Boundary terms in a cluster bound for the Hubbard model on the diamond chain at n = 1

Spin-½ electrons move on an infinite one-dimensional lattice with sites A, B and C in each cell. Each cell's bonds, with the far end's cell offset in brackets, are A–B, A–C, B–A(1), C–A(1). Coordination numbers are 4 for A, and 2 for B and C.

  H = −Σ_bonds t T_ij + Σ_sites (U/2) q_i²,

with T_ij = Σ_σ (c†_iσ c_jσ + h.c.) and q_i = n_i − 1. Here t = 1 and U = 4. There is n = 1 electron per site, and e is the ground-state energy per site.

Take the cluster A0 B0 C0 A1 B1, with sites numbered 1 to 5 in that order. Sites are named by position, so B1 is site B of cell 1. Which equalities between the means of equivalent operators raise its lower bound on e most, once the weights of H's own terms are optimized?

Bounds are rounded outwards (lower ones down, upper ones up). Gaps and percentages come from the printed numbers.

Averaging a ground state over the lattice's symmetries keeps its energy and gives equivalent terms equal means. The equivalent sites are B ~ C. So if a cluster operator h has the same total coefficient, for each type of term, as one cell of H, then 3e = ⟨h⟩, which is at least the lowest level λ of h over all sectors of particle number and Sᶻ. Particle–hole symmetry makes a chemical potential unnecessary. A cluster's means refer to the lowest state of h, or to a mixture if there are several. The cluster has the bonds 12 13 24 34 45. Equal weights give
  h = −0.8(T_12 + T_13 + T_24 + T_34 + T_45) + (q_1² + q_4²) + (4/3)(q_2² + q_3² + q_5²),
and e ≥ −0.8385. The largest sector has 100 states. Some of the means that should agree are (uncertified)
  q_1² 0.256, q_4² 0.286;
  T_12 1.037, T_13 1.037, T_24 0.663, T_34 0.663, T_45 1.398.
The optimized weights round to
  h = −1.62(T_12 + T_13)/2 − 2.09(T_24 + T_34)/2 − 0.29 T_45 + 0.45 q_1² + 1.55 q_4² + 4.05(q_2² + q_3²)/2 − 0.05 q_5².
With 0, 1, 2, … electrons the lowest levels are about 6.00, 2.45, −0.52, −1.68, −2.273, −2.272, −2.273, −1.68, −0.52, 2.45, 6.00. The proved minimum gives e ≥ −2.2733/3 ≥ −0.7578. A separate certificate, not shown, has less rounded coefficients, and its own minimum over all particle numbers gives −0.7572.

Upper bounds come from trial states. Uncorrelated sites, filled at random so as to minimize just the on-site terms, have energy 0. A Hartree–Fock state (local spins up to 0.41, a net spin of 0.17 per site) gives e ≤ −0.5634. Matrix-product states of bond dimension 16, 40 and 100 give e ≤ −0.6151, −0.6161 and −0.6162, the last with Sᶻ = 1/2 per cell. A gap is the distance from a lower bound to −0.6162, relative to the energy 0.6162 gained over the uncorrelated sites.

If operators F and G are equivalent in the lattice, a multiple of F − G may be added to h, and the best one forces ⟨F⟩ = ⟨G⟩. We write S_i for the spin at i, X_ij = Σ_σ (c†_iσ c_jσ + h.c.)(n_i,−σ − ½), Y_ij = Σ_σ (c†_iσ c_jσ + h.c.)(n_i,−σ − n_j,−σ)² and S_ij = ½ c†_i σ c_j + h.c. (σ being the Pauli matrices). For the five types of operator whose means disagree most, among simple ones on up to three orbitals, imposing just the most violated relation gives
  Y_13 − Y_45, with mean 0.088: e ≥ −0.7492;
  S_4·S_5 − S_1·S_3, with mean 0.076: e ≥ −0.7555;
  S_1·S_23 − S_4·S_23, with mean 0.053: e ≥ −0.7559;
  q_2² T_34 − q_2² T_13, with mean 0.010: e ≥ −0.7572;
  q_1² q_3² − q_4² q_5², with mean 0.010: e ≥ −0.7561.
Each step below makes such trials and keeps the best, reoptimizing all coefficients. An arrow is a translation, and ~ another symmetry.
step | F | G | their sites | ⟨F⟩, ⟨G⟩ before | both after | lower bound | its rise as a share of the starting gap
1 | Y_13 | Y_45 | A0 C0 ~ A1 B1 | 0.789, 0.701 | 0.729 | −0.7492 | 5.7%
2 | Y_12 | Y_45 | A0 B0 → A1 B1 | 0.772, 0.729 | 0.736 | −0.7469 | 1.6%
3 | q_5² S_3·S_4 | q_3² S_4·S_5 | B1 C0 A1 ~ C0 A1 B1 | −0.039, −0.048 | −0.046 | −0.7464 | 0.4%
4 | q_5² S_2·S_4 | q_2² S_4·S_5 | B1 B0 A1 ~ B0 A1 B1 | −0.032, −0.047 | −0.037 | −0.7446 | 1.3%
5 | Y_34 | Y_12 | C0 A1 ~ A0 B0 | 0.760, 0.741 | 0.742 | −0.7441 | 0.4%
6 | S_1·S_23 | S_4·S_23 | A0 B0 C0 ~ A1 B0 C0 | −0.016, −0.037 | −0.030 | −0.7436 | 0.4%
7 | Y_24 | Y_34 | B0 A1 ~ C0 A1 | 0.756, 0.737 | 0.734 | −0.7423 | 0.9%
8 | X_14 | X_41 | A0 A1 ~ A1 A0 | 0.081, 0.074 | 0.077 | −0.7422 | 0.1%
9 | X_25 | X_52 | B0 B1 ~ B1 B0 | 0.003, −0.003 | 0.00006 | −0.7421 | 0.1%
10 | X_35 | X_53 | C0 B1 ~ B1 C0 | 0.003, −0.003 | 0.0002 | −0.7420 | 0.1%
11 | q_2² T_45 | q_5² T_24 | B0 A1 B1 ~ B1 B0 A1 | 0.165, 0.162 | 0.163 | −0.7419 | 0.1%
12 | q_3² T_45 | q_5² T_34 | C0 A1 B1 ~ B1 C0 A1 | 0.165, 0.161 | 0.163 | −0.7419 | 0%

At step 4 the largest mismatch, 0.025 between q_2² T_45 and q_5² T_24, would have gained 0.0010, against 0.0018 for the one kept.

Optimizing the weights of H's terms imposes 7 relations and gives −0.7572. Whole families, with P_ij = c†_i↑ c†_i↓ c_j↓ c_j↑ + h.c. and R_kij = c†_k↑ c†_k↓ (c_i↓ c_j↑ + c_j↓ c_i↑) + h.c., add to that:
family | more relations | lower bound | share of that gap closed
+ Y_ij | 4 | −0.7468 | 7.4%
+ S_i·S_j | 4 | −0.7548 | 1.7%
+ q_i² q_j² | 4 | −0.7553 | 1.3%
+ q_k² S_i·S_j | 10 | −0.7557 | 1.1%
+ S_k·S_ij | 2 | −0.7559 | 0.9%
+ q_k² T_ij | 8 | −0.7563 | 0.6%
+ P_ij | 4 | −0.7564 | 0.6%
+ q_i q_j | 4 | −0.7564 | 0.6%
+ q_k T_ij | 2 | −0.7567 | 0.4%
+ R_kij | 2 | −0.7567 | 0.4%
+ the families on up to two orbitals together | 24 | −0.7448 | 8.8%
+ the families on up to three orbitals together | 48 | −0.7410 | 11%
The first eight families' largest mismatches at the optimized weights are Y_13 0.789 against Y_45 0.701; S_4·S_5 −0.245 against S_1·S_3 −0.321; q_1² q_2² 0.097 against q_4² q_5² 0.087; q_1² S_2·S_4 −0.056 against q_4² S_1·S_2 −0.062; S_1·S_23 0.051 against S_4·S_23 −0.002; q_2² T_34 0.084 against q_2² T_13 0.074; P_12 0.079 against P_45 0.073; q_4 q_5 −0.073 against q_1 q_2 −0.079.
The family X_ij, with four relations, gains next to nothing alone and has no row. The last row took 2 s from a warm start, and the twelve chosen relations reach 94% of its gain over their starting point.

The gap 0.1248 of the best bound splits among the terms of H by the difference of their uncertified means:
term | coefficient per site | mean in the bound | in the best trial state | part of the gap
q_i² on A | 2/3 | 0.2522 | 0.2557 | 0.0023
q_i² on B and C | 4/3 | 0.1847 | 0.1497 | −0.0467
T_ij | −4/3 | 0.8665 | 0.7397 | 0.1691
These approximate parts add up to 0.1247.

Result: −0.7410 ≤ e ≤ −0.6162, a gap of 20%. The lower bound comes from adding the families on up to three orbitals together, by a separate certificate that is not shown. The best mean-field energy found, −0.5634, is too high by 0.0528 to 0.1776.